Testing six moments of three qubits

X, Y, Z are Pauli matrices. Does any state have these means?
  (a) ⟨X₁⟩ = −0.7, ⟨X₂⟩ = 0.5, ⟨X₁X₂⟩ = −0.3, ⟨Y₁Y₃⟩ = 0.5, ⟨Z₁X₂⟩ = 0.8, ⟨Y₁X₂Y₃⟩ = −0.2
  (b) ⟨X₁⟩ = 0.6, ⟨X₂⟩ = 0.1, ⟨X₁X₂⟩ = 0.1, ⟨Y₁Y₃⟩ = 0.6, ⟨Z₁X₂⟩ = 0.7, ⟨Y₁X₂Y₃⟩ = −0.5
  (c) ⟨X₁⟩ = 0.1, ⟨X₂⟩ = 0.4, ⟨X₁X₂⟩ = −0.1, ⟨Y₁Y₃⟩ = −0.6, ⟨Z₁X₂⟩ = −1, ⟨Y₁X₂Y₃⟩ = 0.1
  (d) ⟨X₁⟩ = 0.8, ⟨X₂⟩ = −0.2, ⟨X₁X₂⟩ = −0.5, ⟨Y₁Y₃⟩ = −0.6, ⟨Z₁X₂⟩ = 0, ⟨Y₁X₂Y₃⟩ = 0.3

(a) For A = x₁ + x₂·iY₁ + x₃·Z₁X₂ + x₄·iY₁X₂ + x₅·iY₃ with real x, every state has ⟨A†A⟩ = xᵀMx ≥ 0. Here Mᵢⱼ is the real part of ⟨Oᵢ†Oⱼ⟩, for the operators O in A:
  M₁₁ = 1; M₁₂ = 0; M₁₃ = ⟨Z₁X₂⟩; M₁₄ = 0; M₁₅ = 0
  M₂₂ = 1; M₂₃ = ⟨X₁X₂⟩; M₂₄ = ⟨X₂⟩; M₂₅ = ⟨Y₁Y₃⟩
  M₃₃ = 1; M₃₄ = ⟨X₁⟩; M₃₅ = 0
  M₄₄ = 1; M₄₅ = ⟨Y₁X₂Y₃⟩
  M₅₅ = 1
With the given numbers, M = [[1, 0, 0.8, 0, 0], [0, 1, −0.3, 0.5, 0.5], [0.8, −0.3, 1, −0.7, 0], [0, 0.5, −0.7, 1, −0.2], [0, 0.5, 0, −0.2, 1]]. No principal 2 × 2 minor is negative. Completing squares,
  10xᵀMx = (2/5)(5x₁ + 4x₃)² + (1/10)(5x₂ − 2x₄ + 10x₅)² + (3/10)(5x₂ − 2x₃ + 4x₄)² + (1/60)(12x₃ − 23x₄)² − (241/60)x₄².

The squared forms are independent, so a negative coefficient makes xᵀMx negative for some x, and no state has these means. For example, A = 2 + iY₁ − 3Z₁X₂ − 2iY₁X₂ − iY₃ demands 19 − 12⟨Z₁X₂⟩ − 6⟨X₁X₂⟩ − 4⟨X₂⟩ − 2⟨Y₁Y₃⟩ + 12⟨X₁⟩ + 4⟨Y₁X₂Y₃⟩ ≥ 0, but 19 − 12·0.8 − 6·(−0.3) − 4·0.5 − 2·0.5 + 12·(−0.7) + 4·(−0.2) = −1.

(b) With the given numbers, M = [[1, 0, 0.7, 0, 0], [0, 1, 0.1, 0.1, 0.6], [0.7, 0.1, 1, 0.6, 0], [0, 0.1, 0.6, 1, −0.5], [0, 0.6, 0, −0.5, 1]]. Completing squares,
  10xᵀMx = (1/10)(10x₁ + 7x₃)² + (1/10)(6x₂ − 5x₄ + 10x₅)² + (1/30)(8x₂ + 12x₃ + 15x₄)² + (1/30)(−22x₂ + 3x₃)² − (178/15)x₂².

No state has these means: A = 2 − iY₁ − 3Z₁X₂ + 3iY₁X₂ + 2iY₃ demands 27 − 12⟨Z₁X₂⟩ + 6⟨X₁X₂⟩ − 6⟨X₂⟩ − 4⟨Y₁Y₃⟩ − 18⟨X₁⟩ + 12⟨Y₁X₂Y₃⟩ ≥ 0, but 27 − 12·0.7 + 6·0.1 − 6·0.1 − 4·0.6 − 18·0.6 + 12·(−0.5) = −0.6.

(c) With the given numbers, M = [[1, 0, −1, 0, 0], [0, 1, −0.1, 0.4, −0.6], [−1, −0.1, 1, 0.1, 0], [0, 0.4, 0.1, 1, 0.1], [0, −0.6, 0, 0.1, 1]]. Completing squares,
  10xᵀMx = 10(x₁ − x₃)² + (1/10)(−6x₂ + x₄ + 10x₅)² + (1/160)(32x₂ − 5x₃ + 23x₄)² + (1/6752)(55x₃ + 211x₄)² − (255/422)x₃².

No state has these means: A = 3 + iY₁ + 3Z₁X₂ − iY₁X₂ + iY₃ demands 21 + 18⟨Z₁X₂⟩ + 6⟨X₁X₂⟩ − 2⟨X₂⟩ + 2⟨Y₁Y₃⟩ − 6⟨X₁⟩ − 2⟨Y₁X₂Y₃⟩ ≥ 0, but 21 + 18·(−1) + 6·(−0.1) − 2·0.4 + 2·(−0.6) − 6·0.1 − 2·0.1 = −0.4.

(d) With the given numbers, M = [[1, 0, 0, 0, 0], [0, 1, −0.5, −0.2, −0.6], [0, −0.5, 1, 0.8, 0], [0, −0.2, 0.8, 1, 0.3], [0, −0.6, 0, 0.3, 1]]. Completing squares,
  10xᵀMx = 10x₁² + (1/10)(−5x₂ + 10x₃ + 8x₄)² + (1/10)(−6x₂ + 3x₄ + 10x₅)² + (1/270)(38x₂ + 27x₄)² − (391/270)x₂².

No state has these means: A = 2iY₁ + 3Z₁X₂ − 3iY₁X₂ + 2iY₃ demands 26 + 12⟨X₁X₂⟩ − 12⟨X₂⟩ + 8⟨Y₁Y₃⟩ − 18⟨X₁⟩ − 12⟨Y₁X₂Y₃⟩ ≥ 0, but 26 + 12·(−0.5) − 12·(−0.2) + 8·(−0.6) − 18·0.8 − 12·0.3 = −0.4.